Temple's inequality for the transverse-field Ising model on an open chain of four sites

The bonds ⟨ij⟩ are 1–2, 2–3, 3–4. With Pauli matrices, H = Σ J ZᵢZⱼ − Σ h Xᵢ. Enclose the lowest eigenvalue E₀ for
  (a) J = 1; h = 1 on sites 1, 4 and 3 elsewhere
  (b) J = −1; h = 4
  (c) J = 1; h = 2

Bounds on energies and overlaps are rounded outwards (lower ones down, upper ones up). Percentages come from the rounded numbers as printed.

(a) No off-diagonal element is positive, so by Perron–Frobenius some ground state is nonnegative and has every symmetry. Up to the site permutation (1 4)(2 3), and flipping all spins, the amplitudes (with their weights) are ψ₁ on ↑↑↑↑ (2), ψ₂ on ↓↑↑↑ (4), ψ₃ on ↑↓↑↑ (4), ψ₄ on ↓↓↑↑ (2), ψ₅ on ↓↑↓↑ (2), ψ₆ on ↓↑↑↓ (2). The weight w counts the configurations that share an amplitude. H is symmetric for the squared norm Σ wψ², and ⟨H⟩ = Σ wψ(Hψ)/Σ wψ². On the amplitudes, H acts as
  (Hψ)₁ = 3ψ₁ − 2ψ₂ − 6ψ₃
  (Hψ)₂ = −ψ₁ + ψ₂ − 3ψ₄ − 3ψ₅ − ψ₆
  (Hψ)₃ = −3ψ₁ − ψ₃ − ψ₄ − ψ₅ − 3ψ₆
  (Hψ)₄ = −6ψ₂ − 2ψ₃ + ψ₄
  (Hψ)₅ = −6ψ₂ − 2ψ₃ − 3ψ₅
  (Hψ)₆ = −2ψ₂ − 6ψ₃ − ψ₆

Delete row and column 2. What is left maps (2, 3, 1, 2, 3) to (−12, −21, −5, −12, −21), so none of its levels is below the smallest entry-by-entry ratio of the second vector to the first (Barta). By interlacing, the second level of these equations is at least β = −7. Then ⟨(H − E₀)(H − β)⟩ ≥ 0 gives E₀ ≥ ⟨H⟩ − σ²/(β − ⟨H⟩), for a state of variance σ² with ⟨H⟩ < β (Temple), while E₀ ≤ ⟨H⟩.

ψ = (2, 2, 3, 2, 4, 3) has Hψ = (−16, −21, −24, −16, −30, −25), and
  ⟨ψ|ψ⟩ = 8 + 16 + 36 + 8 + 32 + 18 = 118
  ⟨ψ|Hψ⟩ = −64 − 168 − 288 − 64 − 240 − 150 = −974
  ⟨Hψ|Hψ⟩ = 512 + 1764 + 2304 + 512 + 1800 + 1250 = 8142
So ⟨H⟩ = −974/118 = −487/59 ≤ −8.2542 and σ² = 8142/118 − (974/118)² ≈ 0.8676. In terms of the three sums, Temple's bound is (β⟨ψ|Hψ⟩ − ⟨Hψ|Hψ⟩)/(β⟨ψ|ψ⟩ − ⟨ψ|Hψ⟩), so E₀ ≥ [−7·(−974) − 8142]/[−7·118 + 974] = −331/37 ≥ −8.9460.

ψ = (7, 9, 10, 8, 14, 11) has Hψ = (−57, −75, −86, −66, −116, −89), and
  ⟨ψ|ψ⟩ = 98 + 324 + 400 + 128 + 392 + 242 = 1584
  ⟨ψ|Hψ⟩ = −798 − 2700 − 3440 − 1056 − 3248 − 1958 = −13200
  ⟨Hψ|Hψ⟩ = 6498 + 22500 + 29584 + 8712 + 26912 + 15842 = 110048
So ⟨H⟩ = −13200/1584 = −25/3 ≤ −8.3333 and σ² = 110048/1584 − (13200/1584)² ≈ 0.0303. Then E₀ ≥ [−7·(−13200) − 110048]/[−7·1584 + 13200] = −1103/132 ≥ −8.3561. This state's squared overlap with the ground state is at least (β − ⟨H⟩)/(β − E₀) (Eckart), and so by the lower bound at least 0.983.

Hence −8.3561 ≤ E₀ ≤ −8.3333, a gap of 0.43% of the trial energy's depth below the best unsymmetrized configuration (at −3). Numerically (uncertified) E₀ ≈ −8.3359, so the lower bound has 89% of the slack.

(b) Now
  (Hψ)₁ = −3ψ₁ − 8ψ₂ − 8ψ₃
  (Hψ)₂ = −4ψ₁ − ψ₂ − 4ψ₄ − 4ψ₅ − 4ψ₆
  (Hψ)₃ = −4ψ₁ + ψ₃ − 4ψ₄ − 4ψ₅ − 4ψ₆
  (Hψ)₄ = −8ψ₂ − 8ψ₃ − ψ₄
  (Hψ)₅ = −8ψ₂ − 8ψ₃ + 3ψ₅
  (Hψ)₆ = −8ψ₂ − 8ψ₃ + ψ₆

Delete row and column 2. What is left maps (5, 5, 4, 3, 4) to (−55, −59, −44, −31, −36), so β = −59/5.

ψ = (4, 3, 3, 3, 2, 3) has Hψ = (−60, −51, −45, −51, −42, −45), and
  ⟨ψ|ψ⟩ = 32 + 36 + 36 + 18 + 8 + 18 = 148
  ⟨ψ|Hψ⟩ = −480 − 612 − 540 − 306 − 168 − 270 = −2376
  ⟨Hψ|Hψ⟩ = 7200 + 10404 + 8100 + 5202 + 3528 + 4050 = 38484
So ⟨H⟩ = −2376/148 = −594/37 ≤ −16.0540 and σ² = 38484/148 − (2376/148)² ≈ 2.2944. Then E₀ ≥ [−(59/5)·(−2376) − 38484]/[−(59/5)·148 + 2376] ≥ −16.5934.

ψ = (10, 9, 8, 9, 7, 8) has Hψ = (−166, −145, −128, −145, −115, −128), and
  ⟨ψ|ψ⟩ = 200 + 324 + 256 + 162 + 98 + 128 = 1168
  ⟨ψ|Hψ⟩ = −3320 − 5220 − 4096 − 2610 − 1610 − 2048 = −18904
  ⟨Hψ|Hψ⟩ = 55112 + 84100 + 65536 + 42050 + 26450 + 32768 = 306016
So ⟨H⟩ = −18904/1168 = −2363/146 ≤ −16.1849 and σ² = 306016/1168 − (18904/1168)² ≈ 0.0480. Then E₀ ≥ [−(59/5)·(−18904) − 306016]/[−(59/5)·1168 + 18904] = −1571/97 ≥ −16.1959. This state's squared overlap with the ground state is at least 0.997.

Hence −16.1959 ≤ E₀ ≤ −16.1849, a gap of 0.083% of the trial energy's depth below the best unsymmetrized configuration (at −3). Numerically E₀ ≈ −16.1877, so the lower bound has 75% of the slack.

(c) Now
  (Hψ)₁ = 3ψ₁ − 4ψ₂ − 4ψ₃
  (Hψ)₂ = −2ψ₁ + ψ₂ − 2ψ₄ − 2ψ₅ − 2ψ₆
  (Hψ)₃ = −2ψ₁ − ψ₃ − 2ψ₄ − 2ψ₅ − 2ψ₆
  (Hψ)₄ = −4ψ₂ − 4ψ₃ + ψ₄
  (Hψ)₅ = −4ψ₂ − 4ψ₃ − 3ψ₅
  (Hψ)₆ = −4ψ₂ − 4ψ₃ − ψ₆

Delete row and column 3. What is left maps (2, 4, 3, 5, 4) to (−10, −24, −13, −31, −20), so β = −31/5.

ψ = (2, 2, 3, 2, 4, 3) has Hψ = (−14, −20, −25, −18, −32, −23), and
  ⟨ψ|ψ⟩ = 8 + 16 + 36 + 8 + 32 + 18 = 118
  ⟨ψ|Hψ⟩ = −56 − 160 − 300 − 72 − 256 − 138 = −982
  ⟨Hψ|Hψ⟩ = 392 + 1600 + 2500 + 648 + 2048 + 1058 = 8246
So ⟨H⟩ = −982/118 = −491/59 ≤ −8.3220 and σ² = 8246/118 − (982/118)² ≈ 0.6251. Then E₀ ≥ [−(31/5)·(−982) − 8246]/[−(31/5)·118 + 982] = −2697/313 ≥ −8.6167.

ψ = (7, 9, 11, 9, 15, 11) has Hψ = (−59, −75, −95, −71, −125, −91), and
  ⟨ψ|ψ⟩ = 98 + 324 + 484 + 162 + 450 + 242 = 1760
  ⟨ψ|Hψ⟩ = −826 − 2700 − 4180 − 1278 − 3750 − 2002 = −14736
  ⟨Hψ|Hψ⟩ = 6962 + 22500 + 36100 + 10082 + 31250 + 16562 = 123456
So ⟨H⟩ = −14736/1760 = −921/110 ≤ −8.3727 and σ² = 123456/1760 − (14736/1760)² ≈ 0.0429. Then E₀ ≥ [−(31/5)·(−14736) − 123456]/[−(31/5)·1760 + 14736] ≥ −8.3925. This state's squared overlap with the ground state is at least 0.990.

Hence −8.3925 ≤ E₀ ≤ −8.3727, a gap of 0.37% of the trial energy's depth below the best unsymmetrized configuration (at −3). Numerically E₀ ≈ −8.3768, so the lower bound has 79% of the slack.